Grand potential of free fermions on a two-dimensional net with coordination 2, 3, 4 and 6 at T = 1/2

The infinite net has sites A to E in each cell (r₁,r₂). The bonds are A–B, A–B(1,0), A–C, A–D(0,−1), B–D, C–D, C–D(1,0), D–E, D–E(−1,0) and their translates, where a bare letter means cell 0. Spinless fermions hop with the one-particle matrix h, whose elements are −1 on every bond, at zero chemical potential. With Boltzmann's constant 1, bound W = −T ln 2 − Ω, where Ω is the grand potential per site.

Bounds are rounded outwards (lower ones down, upper ones up), and the gaps between them come from the printed numbers.

Over h's eigenvalues ε, Ω = ⟨ε⟩/2 − T⟨ln 2cosh(ε/2T)⟩. So W is the mean of g(x) = (1/2) ln cosh(√x) over the spectrum of x = h². As a sum of T ln(1 + x/ν²) over Matsubara frequencies ν, g has derivatives of alternating sign. The absolute entries of h map the site weights (2, 2, 2, 3, 2) to (9, 7, 8, 12, 6), at most 9/2 times as much, so x ≤ 81/4.

Summing the squares in a row of hᵏ gives the diagonal of h²ᵏ.
At A, h²: 4×1² = 4; h⁴: 4² + 2×2² + 7×1² = 31; h⁶: 9² + 8² + 2×7² + 4² + 4×3² + 6×2² + 2×1² = 321.
At B, h²: 3×1² = 3; h⁴: 3² + 2×2² + 7×1² = 24; h⁶: 10² + 2×7² + 2×4² + 2×2² + 11×1² = 249; h⁸: 24² + 2×21² + 4×14² + 13² + 2×12² + 4×5² + 3×4² + 2×3² + 4×2² + 2×1² = 2883.
At C, h²: 3×1² = 3; h⁴: 3² + 3×2² + 7×1² = 28; h⁶: 2×10² + 8² + 2×3² + 3×2² + 9×1² = 303.
At D, h²: 6×1² = 6; h⁴: 6² + 4×2² + 3×1² = 55; h⁶: 3×10² + 9² + 2×8² + 2×4² + 2×3² + 8×2² = 591.
At E, h²: 2×1² = 2; h⁴: 2×2² + 8×1² = 16; h⁶: 2×8² + 4² + 5×2² + 4×1² = 168; h⁸: 20² + 16² + 2×14² + 4×12² + 2×10² + 4×4² + 2×3² + 8×2² = 1938.

For k = 0, 1, …, the moments mₖ = ⟨xᵏ⟩ begin 1, 18/5, 154/5, 1632/5, 18986/5, 232698/5, 2952112/5, 38402886/5. The means of (81/4 − x)xᵏ begin 333/20, 421/10, 2973/10, 14062/5, 303537/10, 704009/2.

A Gauss, Radau or Lobatto rule replaces the spectrum by a few weighted nodes with the same moments up to order K, fixing none, one or both ends of x's range as nodes. The others are the roots of a polynomial that is orthogonal under the weight which vanishes at those ends. The rule integrates a Hermite interpolant of g, whose remainder has one sign, so rules with a node at 0 give lower bounds and the others upper bounds.
K = 1: Lobatto gives (37/45) g(0) + (8/45) g(81/4), so W ≥ 0.338.
   Gauss gives g(18/5), so W ≤ 0.614.
K = 2: Radau gives (223/385) g(0) + (162/385) g(77/9), so W ≥ 0.470.
   Radau gives 0.93954 g(842/333) + 0.06046 g(81/4) ≈ 0.441 + 0.115, so W ≤ 0.556.
K = 3: Lobatto gives 0.5278 g(0) + 0.45205 g(2973/421) + 0.020136 g(81/4) ≈ 0 + 0.445 + 0.038, so W ≥ 0.483.
   Gauss, from the roots of 223x² − 2694x + 2830, gives 0.75014 g(1.1623) + 0.24986 g(10.918) ≈ 0.1855 + 0.3264, so W ≤ 0.512.
K = 4: Radau, from the roots of 283x² − 4521x + 13021, gives 0.4195 g(0) + 0.4132 g(3.770) + 0.1673 g(12.21) ≈ 0 + 0.262 + 0.234, so W ≥ 0.496.
   Radau, from the roots of 635527x² − 6862026x + 6002950, gives 0.7107 g(0.9602) + 0.2825 g(9.837) + 0.006846 g(81/4) ≈ 0.1487 + 0.3454 + 0.0130, so W ≤ 0.508.
K = 5: Lobatto, from the roots of 120059x² − 1767057x + 4458245, gives 0.3936 g(0) + 0.41017 g(3.2332) + 0.194036 g(11.4850) + 0.002238 g(81/4) ≈ 0 + 0.23216 + 0.26165 + 0.00426, so W ≥ 0.4980.
   Gauss, from the roots of 9103x³ − 178731x² + 821221x − 422700, gives 0.60512 g(0.58762) + 0.27298 g(6.1069) + 0.121898 g(12.9398) ≈ 0.08135 + 0.24366 + 0.17704, so W ≤ 0.5021.

Gaps are relative to the last row's midpoint, W ≈ 0.500, and some odd K are skipped.
K | W ≥ | W ≤ | gap/W
6 | 0.4996 | 0.5014 | 0.36%
7 | 0.49983 | 0.50043 | 0.12%
8 | 0.50006 | 0.50033 | 0.054%
10 | 0.500143 | 0.500187 | 0.0088%
12 | 0.5001552 | 0.5001629 | 0.0015%
14 | 0.5001573 | 0.5001588 | 0.00030%
16 | 0.50015774 | 0.50015800 | 5.2×10⁻⁵%
These rules and 20 exact moments took 0.2 s. The high-temperature series begins 9/10 − 77/60 + 272/75 − 161381/12600 ≈ −9.565, with growing terms. At K = 8, knowing only x ≤ 81/2 gives W ≤ 0.50038, and having no ceiling W ≤ 0.50043, which multiply the gap by 1.2 and 1.4.

Now reverse the hopping's sign on the D–E(−1,0) bonds.
At A, h²: 4×1² = 4; h⁴: 4² + 2×2² + 7×1² = 31; h⁶: 9² + 8² + 2×7² + 2×3² + 6×2² + 4×1² = 289.
At B, h²: 3×1² = 3; h⁴: 3² + 2×2² + 7×1² = 24; h⁶: 10² + 2×7² + 3×2² + 11×1² = 221.
At C, h²: 3×1² = 3; h⁴: 3² + 2×2² + 7×1² = 24; h⁶: 3×8² + 2×3² + 2² + 9×1² = 223.
At D, h²: 6×1² = 6; h⁴: 6² + 2×2² + 3×1² = 47; h⁶: 10² + 9² + 2×8² + 2×6² + 6×2² + 2×1² = 407.
At E, h²: 2×1² = 2; h⁴: 2² + 8×1² = 12; h⁶: 2×6² + 2×2² + 4×1² = 84.
The moments become 1, 18/5, 138/5, 1224/5, 11626/5, 115898/5, …, first differing at m₂. With the same K for both models, it takes K = 5 to prove that this lowers Ω, by W ≥ 0.5069 against the old bound, W ≤ 0.5021.